Free energy of the Ising antiferromagnet in a field on a two-dimensional net with coordination 3 and 4

The infinite net has sites A, B and C in each cell (x,y). The bonds are A–B, A–B(1,0), A–C, A–C(0,−1), B–C and their translates, where a bare letter means cell 0. Each site has a spin + or −, and δᵢⱼ is 1 for equal spins and 0 otherwise, while uᵢ is 1 for + and 0 for −. The Boltzmann weight has a factor (2/3)^δᵢⱼ for each bond and (5/3)^uᵢ for each site. Up to a shift of the energy's zero, that is H = −ΣJσᵢσⱼ − hΣσᵢ with βJ = −0.203 and βh = 0.255. Z sums these weights on a box of N sites with free boundaries. Bound p = lim (ln Z)/N, which is −βf per site.

Bounds are rounded outwards (lower ones down, upper ones up). Gaps and percentages come from the printed numbers.

Give the states +, − independent probabilities (5/9, 4/9) on A; (7/12, 5/12) on B and C. By Gibbs–Bogoliubov, p is at least any state's entropy plus its mean log weight, here 0.6818 + 0.8503 ln(2/3) + (31/54) ln(5/3), so p ≥ 0.6302.

Order the sites by y, then x, then letter, and write the weight as a product of one factor W per site, which depends on that site and on a few earlier ones, its shield. Summing over the last site turns its W into a number R(shield), and so on backwards, so each site multiplies Z by between min R and max R. Moving a positive factor from some sites in one W to their translates in another leaves p unchanged, and can make R more even. Each site is numbered 0, and its shield 1, 2, … is the first k of its list, but always includes those before the semicolon, with which it interacts.
A: C(0,−1); A(−1,0), C(1,−1), C(−1,0), C(2,−1), C(−2,0), C(3,−1), C(−3,0)
B: A, A(−1,0); C(−1,0), C(1,−1), C(−2,0), C(2,−1), C(−3,0), C(3,−1)
C: B, A; C(−1,0), C(1,−1), C(−2,0), C(2,−1), C(−3,0), C(3,−1)

With nothing moved, only the sites that interact with site 0 matter.
A: W = (2/3)^δ₀₁ · (5/3)^u₀, so R(+) = 10/9 + 1 = 19/9, R(−) = 5/3 + 2/3 = 7/3.
B: W = (2/3)^(δ₀₁ + δ₀₂) · (5/3)^u₀, so R(++) = 20/27 + 1 = 47/27, R(+−) = R(−+) = 10/9 + 2/3 = 16/9, R(−−) = 5/3 + 4/9 = 19/9.
C: W = (2/3)^(δ₀₁ + δ₀₂) · (5/3)^u₀, so R(++) = 20/27 + 1 = 47/27, R(+−) = R(−+) = 10/9 + 2/3 = 16/9, R(−−) = 5/3 + 4/9 = 19/9.
Hence 19/9 × 47/27 × 47/27 ≤ e^(3p) ≤ 7/3 × 19/9 × 19/9, and 0.618 ≤ p ≤ 0.781.

At k = 1, move factors from 1,2 of C to 0,1 of B; 1 of A to 0 of C; 1 of B to 0 of A; 2 of B to 0 of A; 2 of C to 0 of A and 1 of C to 0 of B.
A: W = (2/3)^δ₀₁ · (5/3)^u₀ · (19/18)^u₁ · (15/16)^u₀ · (12/13)^u₀ · (11/12)^u₀, so R(+) = 0.930 + 1.056 = 1.986, R(−) = 1.322 + 0.667 = 1.989.
B: W = (2/3)^(δ₀₁ + δ₀₂) · (5/3)^u₀ · (27/25)^δ₀₁ · (16/15)^u₁ · (13/12)^u₂ · (11/12)^u₀, so R(++) = 0.847 + 1.156 = 2.003, R(+−) = 1.173 + 0.711 = 1.884, R(−+) = 1.103 + 0.780 = 1.883, R(−−) = 1.528 + 0.480 = 2.008.
C: W = (2/3)^(δ₀₁ + δ₀₂) · (5/3)^u₀ · (25/27)^δ₁₂ · (18/19)^u₀ · (12/11)^(u₁ + u₂), so R(++) = 0.773 + 1.102 = 1.875, R(+−) = R(−+) = 1.1483 + 0.7273 ≈ 1.876, R(−−) = 1.462 + 0.412 = 1.874.
Hence, rounding outwards, 1.985 × 1.883 × 1.873 ≤ e^(3p) ≤ 1.989 × 2.008 × 1.876, and 0.648 ≤ p ≤ 0.672.

At k = 2, move factors from 1,2 of B to 0,2 of A; 1,2 of C to 0,1 of B; 1 of A to 0 of C; 1 of B to 0 of A; 2 of B to 0 of A; 2 of C to 0 of A and 1 of C to 0 of B.
A: W = (2/3)^δ₀₁ · (5/3)^u₀ · (33/31)^δ₀₂ · (22/21)^u₁ · (44/47)^u₀ · (47/51)^u₀ · (54/59)^u₀, so R(++) = 0.97845 + 1.04762 ≈ 2.0261, R(+−) = 0.91915 + 1.11521 ≈ 2.0344, R(−+) = 1.40096 + 0.66667 ≈ 2.0676, R(−−) = 1.31605 + 0.70968 ≈ 2.0257.
B: W = (2/3)^(δ₀₁ + δ₀₂) · (5/3)^u₀ · (31/33)^δ₁₂ · (41/38)^δ₀₁ · (47/44)^u₁ · (51/47)^u₂ · (54/59)^u₀, so R(++) = 0.7965 + 1.0888 = 1.8853, R(+−) = 1.17205 + 0.71212 ≈ 1.8842, R(−+) = 1.1035 + 0.7805 = 1.8840, R(−−) = 1.43297 + 0.45047 ≈ 1.8834.
C: W = (2/3)^(δ₀₁ + δ₀₂) · (5/3)^u₀ · (38/41)^δ₁₂ · (21/22)^u₀ · (59/54)^(u₁ + u₂), so R(++) = 0.7823 + 1.1064 = 1.8887, R(+−) = R(−+) = 1.1588 + 0.7284 = 1.8872, R(−−) = 1.4745 + 0.4119 = 1.8864.
Hence, rounding outwards, 2.0257 × 1.8834 × 1.8864 ≤ e^(3p) ≤ 2.0677 × 1.8854 × 1.8888, and 0.6578 ≤ p ≤ 0.6656.

Next, arbitrary moved factors are optimized for each side separately, the lower one by a local search. The upper bound is then the Markov entropy decomposition, which replaces the entropy per site by that of a site given its shield. Gaps are relative to Δ = p − 0.6107, the gain over uniformly random states, which is 0.0495 at the midpoint of the best bounds.
k | shield states | p ≥ | p ≤ | gap/Δ | time
1 | 10 | 0.652 | 0.671 | 38% | 0.1 s
2 | 12 | 0.6583 | 0.6618 | 7.1% | 0.1 s
3 | 24 | 0.66012 | 0.66032 | 0.40% | 0.2 s
4 | 48 | 0.66016 | 0.66027 | 0.22% | 0.2 s
6 | 192 | 0.6602220 | 0.6602251 | 0.0063% | 0.3 s
8 | 768 | 0.660223679 | 0.660223768 | 0.00018% | 1 s

Adding C(1,−1) for A, C(−1,0) for B and C(−1,0) for C at k = 3 divides the gap by 18, while adding C(−1,0) for A, C(1,−1) for B and C(1,−1) for C at k = 4 removes 45% of it. The Bethe approximation, 0.6627, lies 5.0% of Δ above the best upper bound. At k = 6, the upper bound is 0.781 with nothing moved, 0.6873 with one-site factors, 0.6602329 with pairs and 0.6602251 with triples, as with all factors.

The local distribution that attains the k = 8 upper bound has, uncertified, ⟨δᵢⱼ⟩ = 0.425 and ⟨uᵢ⟩ = 0.571, against 0.510 and 0.574 in the product state. With the weight (5/3)^(uᵢ) changed to w^(uᵢ), w = 2500/1503 gives p ≤ 0.659082790 and w = 167/100 gives p ≤ 0.661365299. As p is convex in ln w, with slope ⟨uᵢ⟩, chords to p ≥ 0.660223679 prove 0.57101 ≤ ⟨uᵢ⟩ ≤ 0.57139, averaged over sites.